Klein–Gordon levels of a spinless particle in an algebraic well, from both sides

In the continuum in three dimensions (ħ = c = 1, unit mass), (E − V)²ψ = (1 − ∇²)ψ with V = −0.5/(1 + 0.01r²)². Bound the lowest positive E for ℓ = 0, ℓ = 1 and ℓ = 2. Errors are relative to the binding energy 1 − E.

Bounds are rounded outwards (lower ones down, upper ones up). Errors come from the printed numbers.

In each sector, and for any φ(r), completing a square gives 1 − ∇² ≥ M = 1 + φ′ + (2ℓ + 2)φ/r − φ². A solution needs (E − V)² ≥ M somewhere, and V ≤ 0, so E ≥ inf L with L = V + √M. From above, a trial energy E < 1 is at or above the level once ⟨(E − V)²⟩ ≥ 1 + ⟨p²⟩ in some state, so any reduced radial function u gives E ≤ ⟨V⟩ + √(1 + ⟨p²⟩ − ⟨V²⟩ + ⟨V⟩²). From a simple start, and with coefficients from convex optimization, each step adds the term that does best and can be rounded and proved in interval arithmetic, with near ties going to the shorter formula. A few of the others, picked by rank, are compared with it, using unrounded and uncertified optima. The tables give L at a few radii, the lower bound's error, and the time to round and prove it. Errors are measured from the middle of a validated node count's interval.

Take ℓ = 0.
1. With φ = 0.4, M = 0.8/r + 0.84 and L ≥ 0.63, tightest at r ≈ 2.9.
2. Adding r/(100 + r²) removes 99% of the error. That gain would be 88% as large with r/√(25 + r²) and 32% with 1/(1 + r). The constant drops out. With φ = 13.02r/(100 + r²), M = 1 + 39.06/(100 + r²) − 195.5604r²/(100 + r²)² and L ≥ 0.6792, tightest at r ≈ 0 and 3.7.
A node count gives 0.6797985 < E < 0.6797986.
step | L(0.7) | L(1.8) | L(3.1) | L(4.8) | L(7) | error | time
1 | 0.913 | 0.664 | 0.632 | 0.673 | 0.752 | 16% | 20 ms
2 | 0.67926 | 0.67932 | 0.67924 | 0.67959 | 0.68612 | 0.19% | 40 ms
u = r e^(−0.41r) has ⟨p²⟩ = 0.1681, ⟨V⟩ ≈ −0.3845 and ⟨V²⟩ ≈ 0.1564, so the root is about 1.0768 and E ≤ 0.693 (4.1%). u = r e^(−1.01√(r² + 64)) has ⟨p²⟩ ≈ 0.16420693, ⟨V⟩ ≈ −0.39695124 and ⟨V²⟩ ≈ 0.16229781, so the root is about 1.07679126 and E ≤ 0.679841 (0.013%). The Schrödinger level, near 0.68509 with its rest mass, is too high by about 1.7%.

Take ℓ = 1.
1. With φ = 0.5, M = 2/r + 0.75 and L ≥ 0.746, tightest at r ≈ 4.2.
2. Adding r/(100 + r²) removes 97% of the error. That gain would be 85% as large with r e^(−0.1r). With φ = 0.0005 + 12.71r/(100 + r²), M = 0.002/r + 0.99999975 + 63.55/(100 + r²) − 0.01271r/(100 + r²) − 186.9641r²/(100 + r²)² and L ≥ 0.77961, tightest at r ≈ 5.0.
3. Adding 1/(20 + r) removes 70% of the error. That gain would be 99.8% as large with e^(−0.1r). With φ = 0.35 + 10.98r/(100 + r²) − 6.903/(20 + r), M = 1.4/r + 0.8775 − 27.612/(r(20 + r)) + 4.8321/(20 + r) + 54.9/(100 + r²) − 7.686r/(100 + r²) − 40.748409/(20 + r)² + 151.58988r/((20 + r)(100 + r²)) − 142.5204r²/(100 + r²)² and L ≥ 0.78025, tightest at r ≈ 3.0 and 6.6.
A node count gives 0.780520 < E < 0.780521.
step | L(2) | L(3) | L(4.5) | L(6.4) | L(9) | error | time
1 | 0.861 | 0.769 | 0.747 | 0.779 | 0.833 | 16% | 20 ms
2 | 0.77976 | 0.77988 | 0.77966 | 0.78043 | 0.78995 | 0.41% | 60 ms
3 | 0.78082 | 0.78025 | 0.78045 | 0.78026 | 0.78232 | 0.12% | 0.1 s
u = r² e^(−0.49r) has ⟨p²⟩ = 0.2401, ⟨V⟩ ≈ −0.32093 and ⟨V²⟩ ≈ 0.11267, so the root is about 1.10925 and E ≤ 0.7884 (3.6%). u = r² e^(−0.958√(r² + 64)) has ⟨p²⟩ ≈ 0.242782, ⟨V⟩ ≈ −0.331406 and ⟨V²⟩ ≈ 0.115977, so the root is about 1.112041 and E ≤ 0.78064 (0.054%).

Take ℓ = 2.
1. With φ = 0.53, M = 3.18/r + 0.7191 and L ≥ 0.843, tightest at r ≈ 5.2.
2. Adding r/(100 + r²) removes 96% of the error. That gain would be 87% as large with r e^(−0.1r). With φ = 0.003 + 12.18r/(100 + r²), M = 0.018/r + 0.999991 + 85.26/(100 + r²) − 0.07308r/(100 + r²) − 172.7124r²/(100 + r²)² and L ≥ 0.8656, tightest at r ≈ 2.3 and 6.4.
3. Adding r/(4 + r²) removes 77% of the error. That gain would be 93% as large with r/(10 + r). With φ = 0.36 + 7.39r/(100 + r²) − 0.9376r/(4 + r²), M = 2.16/r + 0.8704 − 6.5632/(4 + r²) + 0.675072r/(4 + r²) + 51.73/(100 + r²) − 5.3208r/(100 + r²) + 0.99610624r²/(4 + r²)² + 13.857728r²/((100 + r²)(4 + r²)) − 69.3921r²/(100 + r²)² and L ≥ 0.8664, tightest at r ≈ 3.8 and 8.4.
A node count gives 0.8666355 < E < 0.8666356.
step | L(2) | L(4.1) | L(5.9) | L(8.1) | L(10) | error | time
1 | 1.057 | 0.856 | 0.847 | 0.872 | 0.893 | 18% | 10 ms
2 | 0.8657 | 0.8660 | 0.8657 | 0.8666 | 0.8713 | 0.78% | 80 ms
3 | 0.8783 | 0.86642 | 0.86645 | 0.86641 | 0.86655 | 0.18% | 0.1 s
u = r³ e^(−0.53r) has ⟨p²⟩ = 0.2809, ⟨V⟩ ≈ −0.25697 and ⟨V²⟩ ≈ 0.07544, so the root is about 1.12761 and E ≤ 0.8707 (3.0%). u = r³ e^(−0.764√(r² + 36)) has ⟨p²⟩ ≈ 0.2908695, ⟨V⟩ ≈ −0.2664690 and ⟨V²⟩ ≈ 0.0779036, so the root is about 1.1331247 and E ≤ 0.866656 (0.015%).

Without the node counts, the best bounds above put the steps from one of these levels to the next between 0.1004 and 0.1015, and between 0.08576 and 0.08641.